Free energy of the Ising antiferromagnet in a field on the Shastry–Sutherland lattice

The infinite Shastry–Sutherland lattice has sites A, B, C and D in each cell (x,y). The bonds are A–B, A–B(−1,0), A–C, A–C(0,−1), A–D(−1,−1), B–C, B–D, B–D(0,−1), C–D, C–D(−1,0) and their translates, where a bare letter means cell 0. Each site has a spin + or −, and δᵢⱼ is 1 for equal spins and 0 otherwise, while uᵢ is 1 for + and 0 for −. The Boltzmann weight has a factor (1/2)^δᵢⱼ for each bond and 4^uᵢ for each site. Up to a shift of the energy's zero, that is H = −ΣJσᵢσⱼ − hΣσᵢ with βJ = −0.347 and βh = 0.693. Z sums these weights on a box of N sites with free boundaries. Bound p = lim (ln Z)/N, which is −βf per site.

Bounds are rounded outwards (lower ones down, upper ones up). Gaps and percentages come from the printed numbers.

Give the states +, − independent probabilities (5/8, 3/8) on every site. By Gibbs–Bogoliubov, p is at least any state's entropy plus its mean log weight, here 0.6616 + (85/64) ln(1/2) + (5/8) ln 4, so p ≥ 0.6074.

Order the sites by y, then x, then letter, and write the weight as a product of one factor W per site, which depends on that site and on a few earlier ones, its shield. Summing over the last site turns its W into a number R(shield), and so on backwards, so each site multiplies Z by between min R and max R. Moving a positive factor from some sites in one W to their translates in another leaves p unchanged, and can make R more even. Each site is numbered 0, and its shield 1, 2, … is the first k of its list, but always includes those before the semicolon, with which it interacts.
A: B(−1,0), C(0,−1), D(−1,−1); D(−1,0), D(0,−1), C(1,−1), D(1,−1), C(2,−1), D(−2,0)
B: A, D(0,−1); D(−1,0), C(1,−1), D(1,−1), C(2,−1), D(2,−1), D(−2,0), C(−1,0)
C: B, A, D(−1,0); D(1,−1), D(−2,0), C(1,−1), D(0,−1), C(−1,0), C(2,−1)
D: C, B; D(1,−1), D(−1,0), C(1,−1), D(0,−1), C(2,−1), D(2,−1), D(−2,0)

With nothing moved, only the sites that interact with site 0 matter.
A: W = (1/2)^(δ₀₁ + δ₀₂ + δ₀₃) · 4^u₀, so R(+−−) = R(−+−) = R(−−+) = 2 + 1/4 = 9/4, R(−−−) = 4 + 1/8 = 33/8, and otherwise R = 3/2.
B: W = (1/2)^(δ₀₁ + δ₀₂) · 4^u₀, so R(++) = 2, R(+−) = R(−+) = 2 + 1/2 = 5/2, R(−−) = 4 + 1/4 = 17/4.
C: W = (1/2)^(δ₀₁ + δ₀₂ + δ₀₃) · 4^u₀, so R(+−−) = R(−+−) = R(−−+) = 2 + 1/4 = 9/4, R(−−−) = 4 + 1/8 = 33/8, and otherwise R = 3/2.
D: W = (1/2)^(δ₀₁ + δ₀₂) · 4^u₀, so R(++) = 2, R(+−) = R(−+) = 2 + 1/2 = 5/2, R(−−) = 4 + 1/4 = 17/4.
Hence 3/2 × 2 × 3/2 × 2 ≤ e^(4p) ≤ 33/8 × 17/4 × 33/8 × 17/4, and 0.549 ≤ p ≤ 1.432.

At k = 2, move factors from 1,3 of A to 0,2 of B; 2,3 of A to 0,3 of C; 1,2 of D to 0,1 of C; 1 of A to 0 of B; 2 of A to 0 of C; 3 of A to 0 of D; 2 of D to 0 of B and 1 of D to 0 of C.
A: W = (1/2)^(δ₀₁ + δ₀₂ + δ₀₃) · 4^u₀ · (4/5)^(δ₁₃ + δ₂₃) · (3/2)^(u₁ + u₂ + u₃), so R(+++) = 27/25 + 54/25 = 81/25, R(++−) = R(−−+) = 9/4 + 9/8 = 27/8, R(−−−) = 64/25 + 2/25 = 66/25, and otherwise R = 27/10.
B: W = (1/2)^(δ₀₁ + δ₀₂) · 4^u₀ · (5/4)^δ₀₂ · (2/3)^u₀ · (3/4)^u₀, so R(++) = R(+−) = 5/8 + 1 = 13/8, R(−+) = 5/4 + 1/2 = 7/4, R(−−) = 2 + 5/16 = 37/16.
C: W = (1/2)^(δ₀₁ + δ₀₂ + δ₀₃) · 4^u₀ · (5/4)^(δ₀₁ + δ₀₃) · (2/3)^u₀ · (3/4)^u₀, so R(+++) = R(−+−) = 25/64 + 1 = 89/64, R(++−) = R(−++) = 2×5/8 = 5/4, R(+−+) = 25/32 + 1/2 = 41/32, R(+−−) = R(−−+) = 5/4 + 5/16 = 25/16, R(−−−) = 2 + 25/128 = 281/128.
D: W = (1/2)^(δ₀₁ + δ₀₂) · 4^u₀ · (4/5)^δ₁₂ · (2/3)^u₀ · (4/3)^(u₁ + u₂), so R(++) = 128/135 + 64/45 = 64/27, R(+−) = R(−+) = 16/9 + 2/3 = 22/9, R(−−) = 32/15 + 1/5 = 7/3.
Hence 66/25 × 13/8 × 5/4 × 7/3 ≤ e^(4p) ≤ 27/8 × 37/16 × 281/128 × 22/9, and 0.631 ≤ p ≤ 0.934.

Next, arbitrary moved factors are optimized for each side separately, the lower one by a local search. The upper bound is then the Markov entropy decomposition, which replaces the entropy per site by that of a site given its shield. Gaps are relative to Δ = p − 0.5199, the gain over uniformly random states, which is 0.193 at the midpoint of the best bounds.
k | shield states | p ≥ | p ≤ | gap/Δ | time
2 | 24 | 0.668 | 0.757 | 46% | 0.2 s
3 | 32 | 0.675 | 0.750 | 39% | 0.2 s
4 | 64 | 0.694 | 0.730 | 19% | 0.2 s
5 | 128 | 0.704 | 0.720 | 8.3% | 0.3 s
6 | 256 | 0.7098 | 0.7153 | 2.8% | 0.5 s
7 | 512 | 0.7109 | 0.7142 | 1.7% | 1 s
8 | 1,024 | 0.7117 | 0.7133 | 0.83% | 2 s
9 | 2,048 | 0.7119 | 0.7131 | 0.62% | 16 s

The Bethe approximation, 0.7362, lies 12% of Δ above the best upper bound. At k = 7, the upper bound is 1.432 with nothing moved, 0.9056 with one-site factors, 0.7182 with pairs, 0.7145 with triples, 0.7143 with four-site factors and 0.7142 with all.

The local distribution that attains the k = 9 upper bound has, uncertified, ⟨δᵢⱼ⟩ = 0.411 and ⟨uᵢ⟩ = 0.608, against 0.531 and 0.625 in the product state. With the weight 4^(uᵢ) changed to w^(uᵢ), w = 40/11 gives p ≤ 0.6555 and w = 22/5 gives p ≤ 0.7714. As p is convex in ln w, with slope ⟨uᵢ⟩, chords to p ≥ 0.7119 prove 0.591 ≤ ⟨uᵢ⟩ ≤ 0.625, averaged over sites.